The Lipkin–Meshkov–Glick model with 80 fermions: bounds from sums of squares

80 fermions occupy two 80-fold levels a distance 60 apart, in the multiplet of largest quasi-spin. They have the pair-scattering term −(S₊² + S₋²)/2, an exchange term −2 (S_x² + S_y²) and a one-body mixing −20 S_x. On the 81 states of S = 40, with [S_x, S_y] = iS_z,
H = −3 S_x² − S_y² − 20 S_x + 60 S_z.
Bound the lowest eigenvalue E.

Bounds are rounded outwards (lower ones down, upper ones up). Gaps and percentages come from the printed numbers, unless stated otherwise.

A coherent state along the unit vector n has ⟨S_x²⟩ = 1580 n_x² + 20, so ⟨H⟩ = −4740 n_x² − 1580 n_y² − 800 n_x + 2400 n_z − 80. At n = (√0.945711, 0, −0.233), E ≤ −5899.85. At the unrounded minimum the curvatures of ⟨H⟩/S are 178.57 and 244.70, so harmonic fluctuations would lower its −5899.852 by (√244.70 − √178.57)²/4, to −5901.151 (uncertified). With m the projection on the unrounded best n, the states m = 39 and 38 lie 212 and 419 above m = 40, and |⟨40|H|38⟩| ≈ 23.5. Mixing m ≥ 38 gives E ≤ −5901.170 and m ≥ 36 gives E ≤ −5901.184.

Berezin–Lieb. H is an integral over coherent-state projectors, which resolve the identity, of a function found by S_x → 41 n_x and S_x² → 41·41.5 n_x² − 20.5. So E is at least that function's minimum on the sphere. The function is −5104.5 n_x² − 1701.5 n_y² − 820 n_x + 2460 n_z + 82. Adding 5524.7705 (n² − 1) and completing squares, E ≥ 82 − 5524.7705 − 410²/420.2705 − 1230²/5524.7705 ≥ −6116.60.

Real squares. Adding 3.254 times the Casimir S_x² + S_y² + S_z² = 1640 gives H + 5336.56 = 0.254 S_x² + 2.254 S_y² + 3.254 S_z² − 20 S_x + 60 S_z. Completing each square, E ≥ −5336.56 − 10²/0.254 − 30²/3.254 ≥ −6006.85. Equality would need the sharp values S_x ≈ 39.4, S_y = 0 and S_z ≈ −9.22, against ΔS_y ΔS_z ≥ |⟨S_x⟩|/2 ≈ 19.7.

Complex squares are positive too, and bring in the commutators:
A = 0.2227 S_x − 0.0442 iS_y − 8.66445, A†A = 0.04959529 S_x² + 0.00195364 S_y² − 3.85914603 S_x + 0.00984334 S_z + 75.0726938025,
B = 3.2227 S_z − 2.6711 iS_y + 29.9779, B†B = 7.13477521 S_y² + 10.38579529 S_z² − 8.60815397 S_x + 193.21955666 S_z + 898.67448841.
With 3.2227 times the Casimir,
H + 5285.228 = 0.2227 S_x² + 2.2227 S_y² + 3.2227 S_z² − 20 S_x + 60 S_z = A†A/0.2227 + B†B/3.2227 + r S_y² − 8.66445²/0.2227 − 29.9779²/3.2227,
where r = 2.2227 − 0.0442²/0.2227 − 2.6711²/3.2227 ≈ 1.5×10⁻⁵ > 0. So E ≥ −5285.228 − 8.66445²/0.2227 − 29.9779²/3.2227 ≥ −5901.1880.

Diagonalization gives E ≤ −5901.18454, which is about 1.33 below the best coherent state's −5899.852. Gaps are shares of that 1.33. The ground state's unrounded moments give ⟨A†A/0.2227⟩ ≈ 0.0031, ⟨B†B/3.2227⟩ ≈ 2.1×10⁻⁵ and ⟨r S_y²⟩ ≈ 0.00036. The harmonic estimate is too high by 2.5%. The best sums of squares of polynomials of degree d in the spin give these bounds, beside the (uncertified) moments of their dual solutions. Each row has its own certificate, which isn't printed, so d = 1 can beat the rounded squares above.
d | operators | E ≥ | gap | ⟨S_x²⟩ | ⟨S_y²⟩ | ⟨S_z²⟩ | ⟨S_x⟩ | ⟨S_z⟩ | time
1 | 4 | −5901.18761 | 0.23% | 1513.89 | 23.46 | 102.65 | 38.90 | −9.30 | 30 ms
2 | 9 | −5901.18455 | 0.00075% | 1513.89 | 23.46 | 102.65 | 38.90 | −9.30 | 60 ms
exact | – | −5901.18455 | – | 1513.89 | 23.46 | 102.65 | 38.90 | −9.30 | –

For other spins, with the linear terms multiplied by S/40, the energy, that scale and each method's gap are below. The row S = 40 uses the figures above, and the others unrounded ones.
S | E ≤ | scale | Berezin–Lieb | real squares | d = 1 | d = 2
10 | −373.45 | 0.337 | 16555% | 7820% | 0.57% | ≤0.01%
20 | −1481.45 | 0.669 | 16297% | 7892% | 0.40% | ≤0.01%
40 | −5901.18 | 1.33 | 16197% | 7945% | 0.23% | 0.00075%
80 | −23555.59 | 2.66 | 16090% | 7943% | 0.12% | ≤0.01%